A particle in a polyomino of 20 squares

· · A · · ·
· B C · · ·
D E F G H ·
I J K L M N
O P Q R S T

A to T are unit squares. Bound the lowest eigenvalue λ of the continuum −∇² in the lettered region, with ψ = 0 on its walls. How is the kinetic energy shared between the directions?

Bounds, including the ranges in percent, are rounded outwards (lower ones down, upper ones up). Gaps and those ranges come from the printed bounds.

Enlarging the region lowers λ, so the enclosing 6×5 box gives λ ≥ π²(1/36 + 1/25) ≥ 0.6689. Rounding it into a disc of the same area 20 also lowers it (Faber–Krahn), so λ ≥ 2.4048²π/20 ≥ 0.9084. Along a wall-to-wall chord of length ℓ, the kinetic energy is at least π²/ℓ² per unit probability. Summed over the axis-parallel chords through a point, 1/ℓ² is 1/36 + 1/25 = 61/900 in K and Q; 1/25 + 1/25 = 2/25 in F; 1/36 + 1/16 = 13/144 in J and P; 1/25 + 1/16 = 41/400 in E; 1/36 + 1/9 = 5/36 in I, L, M, O, R and S; 1/25 + 1/9 = 34/225 in D, G and H; and no less in A, B, C, N and T. So λ ≥ 61π²/900 ≥ 0.6689.

The inscribed 5×3 rectangle DEFGHIJKLMOPQRS gives λ ≤ 34π²/225 ≤ 1.492. A better trial state mixes the normalized ground states of three rectangles, each extended by zero: u₁ on DEFGHIJKLMOPQRS (5×3, level 1.492), u₂ on IJKLMNOPQRST (6×2, level 2.742) and u₃ on BCEFJKPQ (2×4, level 3.085). Where they overlap, (∫uᵢuⱼ, ∫∇uᵢ·∇uⱼ) is (0.770, 1.06) for u₁u₂; (0.657, 0.665) for u₁u₃; (0.372, 0.332) for u₂u₃. These are rounded to the safe side, and ψ = 10u₁ + u₂ + 2u₃ has ∫ψ² ≥ 148.168 and ∫|∇ψ|² ≤ 213.41, so λ ≤ 1.441.

Hersch's method gives each shared edge its own number p, and adds p∫ψ² over that edge to the energy on one side and −p∫ψ² on the other, which changes nothing in total. Each square then separates into intervals with these Robin coefficients at their ends (∞ at walls), and λ is at least the lowest square's level. The table gives each interval's two coefficients and its ground state, with rounded constants and coordinates measured within the square, and adds up the exact levels, each rounded down.

square | x ends: ground state | y ends: ground state | level ≥
A | (∞, ∞): sin(πx) | (−2.95, ∞): sinh(2.93(1−y)) | 9.869 − 8.605 = 1.264
B | (∞, −0.26): sin(1.39x) | (−1.22, ∞): sinh(0.831(1−y)) | 1.918 − 0.690 = 1.228
C | (0.26, ∞): sin(1.72(1−x)) | (−1.39, 2.95): sinh(1.32(1−y) + 0.48) | 2.961 − 1.731 = 1.230
D | (∞, −1.26): sinh(0.907x) | (−0.2, ∞): sin(1.43(1−y)) | −0.822 + 2.050 = 1.228
E | (1.26, −0.15): sin(0.815x + 0.57) | (−0.21, 1.22): sin(0.747(1−y) + 0.55) | 0.663 + 0.558 = 1.221
F | (0.15, 0.61): cos(0.820x − 0.18) | (−0.26, 1.39): sin(0.743(1−y) + 0.49) | 0.672 + 0.552 = 1.224
G | (−0.61, 0.67): sinh(0.585(1−x) + 1.3) | (−0.41, ∞): sin(1.26(1−y)) | −0.343 + 1.575 = 1.232
H | (−0.67, ∞): sin(0.963(1−x)) | (−0.9, ∞): sin(0.542(1−y)) | 0.927 + 0.294 = 1.221
I | (∞, −0.85): sin(0.661x) | (0.71, 0.2): cos(0.892y − 0.67) | 0.436 + 0.796 = 1.232
J | (0.85, −0.18): cos(0.648x − 0.92) | (0.7, 0.21): cos(0.895y − 0.66) | 0.420 + 0.800 = 1.220
K | (0.18, 0.21): cos(0.614x − 0.29) | (0.69, 0.26): cos(0.919y − 0.64) | 0.377 + 0.845 = 1.222
L | (−0.21, 0.64): cos(0.508x + 0.39) | (0.65, 0.41): cos(0.981y − 0.59) | 0.257 + 0.962 = 1.219
M | (−0.64, 1.63): sinh(0.200(1−x) + 0.12) | (0.54, 0.9): cos(1.12y − 0.45) | −0.041 + 1.262 = 1.221
N | (−1.63, ∞): sinh(1.46(1−x)) | (0.5, ∞): sin(1.84(1−y)) | −2.146 + 3.373 = 1.227
O | (∞, −0.86): sin(0.639x) | (∞, −0.71): sin(0.906y) | 0.408 + 0.821 = 1.229
P | (0.86, −0.2): cos(0.631x − 0.94) | (∞, −0.7): sin(0.921y) | 0.398 + 0.847 = 1.245
Q | (0.2, 0.16): cos(0.591x − 0.33) | (∞, −0.69): sin(0.935y) | 0.349 + 0.874 = 1.223
R | (−0.16, 0.52): cos(0.497x + 0.31) | (∞, −0.65): sin(0.990y) | 0.246 + 0.979 = 1.225
S | (−0.52, 1.04): sinh(0.133(1−x) + 0.13) | (∞, −0.54): sin(1.12y) | −0.018 + 1.259 = 1.241
T | (−1.04, ∞): sinh(0.348(1−x)) | (∞, −0.5): sin(1.17y) | −0.121 + 1.358 = 1.237

Hence λ ≥ 1.219, set by L. Subdividing tightens this. Each row below uses the optimal p on its grid for the lower bound, and Rayleigh–Ritz with piecewise biquadratic functions for the upper one. Graded parts grow as 1:3:5:… from both ends.

parts per side | numbers p | functions | lower | upper | gap/upper | time
1 | 29 | 59 | 1.224 | 1.288 | 5.0% | 10 ms
2 equal | 138 | 277 | 1.249 | 1.281 | 2.5% | 20 ms
4 equal | 596 | 1193 | 1.263 | 1.279 | 1.3% | 70 ms
8 equal | 2472 | 4945 | 1.2708 | 1.2771 | 0.49% | 0.3 s
8 graded | 2472 | 4945 | 1.2732 | 1.2766 | 0.27% | 0.3 s
16 graded | 10064 | 20129 | 1.27552 | 1.27648 | 0.075% | 1.4 s

The certificate's 1.219 closes 84% of the gap between Faber–Krahn's 0.9084 and the upper bound 1.27648.

Let T be the ground state's kinetic energy along the x axis. Multiplying that term by t is the same as dividing lengths along the axis by √t, and the new level is at most 1.27648 + (t − 1)T.

t | lower | upper | hence
0.25 | 0.8642 | 0.8658 | T ≤ 0.550
0.64 | 1.1121 | 1.1138 | T ≤ 0.457
0.81 | 1.1928 | 1.1945 | T ≤ 0.441
1.21 | 1.3592 | 1.3610 | T ≥ 0.393
1.44 | 1.4467 | 1.4485 | T ≥ 0.386
4 | 2.3032 | 2.3054 | T ≥ 0.342

With 1.27552 ≤ λ ≤ 1.27648, T is 30% to 35% of λ along x (the best trial state has 32.5%).